Order of two Bloch levels at Γ in a hexagonal lattice with space group P3̄c1

A particle in the infinite continuum has H = −∇² + V, with

V = 0.4 C₁ + 0.2 C₂ + 0.5 C₃
C₁ = cos x + cos y + cos(x − y)
C₂ = cos(x + 2z) + cos(y − 2z) + cos(x − y − 2z)
C₃ = [sin(2x − y) − sin(x − 2y) − sin(x + y)] sin z

The coordinates are the phases bᵢ·r of the cell's reciprocal basis, so ∇² = ∂x² + ∂x∂y + ∂y² + 0.25∂z², with energies in units of ħ²b₁²/2m. Reciprocal vectors G = (h, j, l) have integer entries, and |G|² = h² + hj + j² + 0.25l².

At Bloch vector k = (0, 0, 0), sector A is odd under (x, y, z) → (−x + y, y, z + π) and (−x, −x + y, −z + π). Sector B is even under (−x, −x + y, −z + π), and odd under (−x + y, y, z + π). Bound their lowest levels, E_A and E_B, and Δ = E_B − E_A.

Bounds are rounded outwards (lower ones down, upper ones up), and each term in a sum's upper bound is rounded up. Percentages, and bounds on Δ for this V, come from the printed numbers.

Term by term V ≥ −(0.4×3 + 0.2×3 + 0.5×3) = −3.3, and subdividing the cell proves V ≥ v = −1.33.

Sector A has symmetrized waves of kinetic energy 0.25, 1.25, 1.25, …, of which five are needed.

function | kinetic energy t | mean square
f₁ = cos z | 0.25 | 1/2
f₂ = cos(x + z) + cos(y − z) + cos(x − y − z) | 1.25 | 3/2
f₃ = cos(x − z) + cos(y + z) + cos(x − y + z) | 1.25 | 3/2
f₄ = cos(x + 3z) + cos(y − 3z) + cos(x − y − 3z) | 3.25 | 3/2
f₅ = [sin(2x − y) − sin(x − 2y) − sin(x + y)] sin 2z | 4 | 3/4

C₁f₁ = (1/2) f₂ + (1/2) f₃
C₂f₁ = (1/2) f₂ + (1/2) f₄
C₃f₁ = (1/2) f₅
Vf₁ = 0.3 f₂ + 0.2 f₃ + 0.1 f₄ + 0.25 f₅

So f₁ has energy θ = 0.25, and squared couplings (after normalization) w₂ = 0.3²×3 = 0.27, w₃ = 0.2²×3 = 0.12, w₄ = 0.1²×3 = 0.03 and w₅ = 0.25²×(3/2) = 0.09375. W = V − v is nonnegative with mean 1.33 in f₁, so Cauchy–Schwarz gives W ≥ |Wf₁⟩⟨Wf₁|/⟨f₁, Wf₁⟩ (Aronszajn). This rank-one term lifts the lowest level of −∇² + v from −1.08 to at least E, for any E between that and the next level, −0.08, at which Σ w/(t + v − E) ≤ 1.33²/(E + 1.08) − 1.33. At E = −0.4 the left side is 0.39/0.32 + 0.03/2.32 + 0.09375/3.07 ≤ 1.219 + 0.013 + 0.031 = 1.263 and the right is at least 1.271, so E_A ≥ −0.4. V averages 0 in f₂, so f₁ + u f₂ has energy (0.25 + 1.8 u + 3.75 u²)/(1 + 3 u²), and u = −0.25 gives E_A ≤ 0.03.

Sector B starts at t = 0.25, 1.25, 1.25, …, of which six are needed.

function | t | mean square
g₁ = sin z | 0.25 | 1/2
g₂ = sin(x + z) − sin(y − z) − sin(x − y − z) | 1.25 | 3/2
g₃ = sin(x − z) − sin(y + z) − sin(x − y + z) | 1.25 | 3/2
g₄ = sin(2x − y) − sin(x − 2y) − sin(x + y) | 3 | 3/2
g₅ = sin(x + 3z) − sin(y − 3z) − sin(x − y − 3z) | 3.25 | 3/2
g₆ = [sin(2x − y) − sin(x − 2y) − sin(x + y)] cos 2z | 4 | 3/4

C₁g₁ = (1/2) g₂ − (1/2) g₃
C₂g₁ = −(1/2) g₂ + (1/2) g₅
C₃g₁ = (1/2) g₄ − (1/2) g₆
Vg₁ = 0.1 g₂ − 0.2 g₃ + 0.25 g₄ + 0.1 g₅ − 0.25 g₆

Here θ = 0.25, and w₂ = 0.1²×3 = 0.03, w₃ = 0.2²×3 = 0.12, w₄ = 0.25²×3 = 0.1875, w₅ = 0.1²×3 = 0.03 and w₆ = 0.25²×(3/2) = 0.09375. Now W has mean 1.33, and E = −0.29 lies between −1.08 and −0.08. The sum is 0.15/0.21 + 0.1875/1.96 + 0.03/2.21 + 0.09375/2.96 ≤ 0.715 + 0.096 + 0.014 + 0.032 = 0.857, against 1.33²/0.79 − 1.33 ≥ 0.909, so E_B ≥ −0.29. V averages −0.2 in g₃, so g₁ + u g₃ has energy (0.25 − 1.2 u + 3.15 u²)/(1 + 3 u²), and u = 0.22 gives E_B ≤ 0.13.

So far −0.32 ≤ Δ ≤ 0.53, which leaves the order open. Now let P project on a sector's n functions of least kinetic energy, listed above or not. Ritz's upper bound ignores the rest. Schur's lower bound keeps the couplings to them, but lowers V to −1.33 among them. Aronszajn's lowers W = V + 1.33 ≥ 0 to WP(PWP)⁻¹PW, and also bounds the second level, which Temple's inequality needs.

sector | n | Ritz (upper) | Schur | Aronszajn | Temple | (upper − best lower)/splitting | time
A | 1 | 0.25 | −0.58 | −0.40 | no bound | 1036% | 4 ms
A | 3 | 0.009 | −0.060 | −0.053 | −0.193 | 99% | 4 ms
A | 7 | −0.014 | −0.044 | −0.042 | −0.105 | 45% | 4 ms
A | 16 | −0.0337 | −0.0350 | −0.0350 | −0.0426 | 2.1% | 6 ms
A | 36 | −0.034742 | −0.034760 | −0.034760 | −0.034973 | 0.029% | 9 ms
A | 85 | −0.03475790 | −0.03475797 | −0.03475797 | −0.03475924 | 0.00011% | 22 ms
B | 1 | 0.25 | −0.39 | −0.29 | no bound | 861% | 4 ms
B | 3 | 0.13 | −0.04 | −0.02 | −0.45 | 239% | 4 ms
B | 8 | 0.052 | 0.017 | 0.020 | −0.101 | 51% | 5 ms
B | 21 | 0.0293 | 0.0277 | 0.0278 | 0.0128 | 2.4% | 6 ms
B | 48 | 0.027993 | 0.027981 | 0.027981 | 0.027759 | 0.019% | 11 ms
B | 111 | 0.02798269 | 0.02798266 | 0.02798266 | 0.02798195 | 4.8×10⁻⁵% | 31 ms

Hence 0.06274056 ≤ Δ ≤ 0.06274066, and A is lower. Among all the levels at this k (uncertified), E_A is band 2 and E_B is band 3.

First-order perturbation theory gives Δ = 0, missing the splitting. Second order gives 0.25 − 0.39/1 − 0.03/3 − 0.09375/3.75 ≈ −0.1750 for A, which is provably too low, by about 224% of |Δ|. For B it gives 0.25 − 0.15/1 − 0.1875/2.75 − 0.03/3 − 0.09375/3.75 ≈ −0.0032, which is provably too low, by about 50% of |Δ|.

By Hellmann–Feynman, ⟨C⟩ is a level's slope in that term's amplitude. Every term has mean 0 in f₁ and g₁. The means in the converged states are uncertified, and the last column is proved.

term | mean in state A | in state B | Δ without the term
C₁ | −0.73 | −0.56 | [−0.0645, −0.0644]
C₂ | −0.70 | −0.17 | [−0.0570, −0.0569]
C₃ | −0.08 | −0.31 | [0.118, 0.119]

Removing C₁ or C₂ reverses the order.